How many s, p, d and f electrons does Kr¹⁵⁺ have?

Kr¹⁵⁺ (scandium-like krypton) has 21 electrons and a fixed nucleus, with H = Σᵢ(−½∇ᵢ² − 36/rᵢ) + W (continuum, nonrelativistic, atomic units), where W sums 1/rᵢⱼ over 210 pairs. Let n count the electrons with orbital angular momentum l. Bound ⟨n⟩ in an exact ground state, of energy E.

Bounds are rounded outwards (lower ones down, upper ones up). The gap and percentages come from the printed numbers.

The Hartree–Fock determinant [Ar] 3d³ ⁴F gives E ≤ −2642.5. So for any number t, a lower bound L on H + tn gives, in the ground state, t⟨n⟩ ≥ L − E ≥ L + 2642.5. Smearing the 21 electrons to Gaussians of width s lowers their repulsion, and their difference from a screening charge (charges q shaped like exp(−r²/a²)) has a positive Coulomb energy. Dropping that square gives Onsager's inequality W ≥ Σᵢu(rᵢ) − D, with u(r) = maxₛ[Σq erf(r/√(a² + s²))/r − 1/(√(2π)s)] and D = ΣΣqq′/√(π(a² + a′²)). That leaves independent electrons, whose lowest levels we add up. At t = 0, (q, a) = (2, 0.044), (7, 0.14), (11.8, 0.42) gives D ≤ 689.39 (the unrounded sum of self-energies near 36.3, 140, 132 and cross terms near 108, 63.1, 211). At a few radii, with one term for each Gaussian and the smeared electron's self-energy last, adding the terms as rounded:

r | best s | u(r) | screened charge 36 − ru
0.02 | 0.029 | 41 + 55 + 32 − 14 = 114 | 33.7
0.05 | 0.037 | 31.3 + 52.5 + 31.4 − 10.8 = 104.4 | 30.8
0.1 | 0.054 | 19.2 + 45.8 + 30.9 − 7.4 = 88.5 | 27.2
0.2 | 0.088 | 10.0 + 31.9 + 28.9 − 4.5 = 66.3 | 22.7
0.5 | 0.20 | 4.00 + 13.95 + 20.57 − 1.99 = 36.53 | 17.7
1 | 0.44 | 2.00 + 6.98 + 11.56 − 0.91 = 19.63 | 16.4

Lower bounds on the filled levels of −½∇² − 36/r + u are 1s² −541.27, 2s² −88.84, 2p⁶ −83.17, 3s² −26.78, 3p⁶ −24.66, 3d³ −20.88, so E ≥ −2023.40 − 689.39 ≥ −2712.8. That gap, 70.3 or 2.7% of the upper bound's size, gets divided by t, so t can't be small, while a large t distorts the atom.

The term tn shifts every level of one l by t, so t > 0 bounds the count from below and t < 0 from above. Each time the screening is refitted and the levels are refilled. An l that the determinant leaves empty is only lowered. The table has the best t tried from a round series, and, if that gives information, a smaller and a larger one.

l | t | L | count
s | 30 | −2581.1 | ≥ 2.0
s | 70 | −2423.4 | ≥ 3.1
s | 150 | −2263.4 | ≥ 2.5
s | −10 | −2774.7 | ≤ 13.3
s | −20 | −2859.5 | ≤ 10.9
s | −50 | −3273.8 | ≤ 12.7
p | 30 | −2509.8 | ≥ 4.4
p | 70 | −2277.0 | ≥ 5.2
p | 150 | −2223.5 | ≥ 2.7
p | −30 | −3158.5 | ≤ 17.2
p | −70 | −3838.5 | ≤ 17.1
p | −150 | −5325.1 | ≤ 17.9
d | 3000 | −2684.1 | ≥ −0.1 (no information)
d | −30 | −2997.4 | ≤ 11.9
d | −70 | −3437.4 | ≤ 11.4
d | −150 | −4837.6 | ≤ 14.7
f | −7 | −2712.8 | ≤ 10.1
f | −15 | −2719.3 | ≤ 5.2
f | −30 | −2852.1 | ≤ 7.0

With the s levels lowered by 20, (q, a) = (2.3, 0.048), (7.8, 0.15), (10, 0.55) gives D ≤ 608.25 and, per electron, the lower bounds 1s² −566.29, 2s² −113.77, 2p⁶ −88.13, 3s² −49.92, 4s² −33.65, 3p⁶ −27.89, 5s −27.86, so H + tn ≥ −2251.24 − 608.25 ≥ −2859.5. Compared with t = 0, the filling has 2 more in 4s and 1 more in 5s, with 3 fewer in 3d. Hence the s count is ≤ (−2859.5 + 2642.5)/(−20) ≤ 10.9.

With the p levels lowered by 70, (q, a) = (2.6, 0.051), (8.1, 0.16), (9.9, 0.63) gives D ≤ 605.21 and, per electron, the lower bounds 1s² −546.59, 2p⁶ −158.44, 3p⁶ −98.02, 2s² −94.09, 4p⁵ −82.63, so H + tn ≥ −3233.27 − 605.21 ≥ −3838.5. Compared with t = 0, the filling has 5 more in 4p, with 2 fewer in 3s and 3 fewer in 3d. Hence the p count is ≤ (−3838.5 + 2642.5)/(−70) ≤ 17.1.

With the f levels lowered by 15, (q, a) = (2.1, 0.046), (7.3, 0.14), (11.3, 0.5) gives D ≤ 641.96 and, per electron, the lower bounds 1s² −544.16, 2s² −91.89, 2p⁶ −86.21, 3s² −28.43, 3p⁶ −26.37, 4f³ −24.28, so H + tn ≥ −2077.28 − 641.96 ≥ −2719.3. Compared with t = 0, the filling has 3 more in 4f, with 3 fewer in 3d. Hence the f count is ≤ (−2719.3 + 2642.5)/(−15) ≤ 5.2.

Taking the best rows, and that each count lies between 0 and 21:

l | determinant | certified
s | 2 + 2 + 2 | 3.1 to 10.9
p | 6 + 6 | 5.2 to 17.1
d | 3 | 0.0 to 11.4
f | 0 | 0.0 to 5.2

The lower bounds account for 8.3 of the 21 electrons, or 40%. The table shows a positive mean count for s and p, and leaves that open for d and f.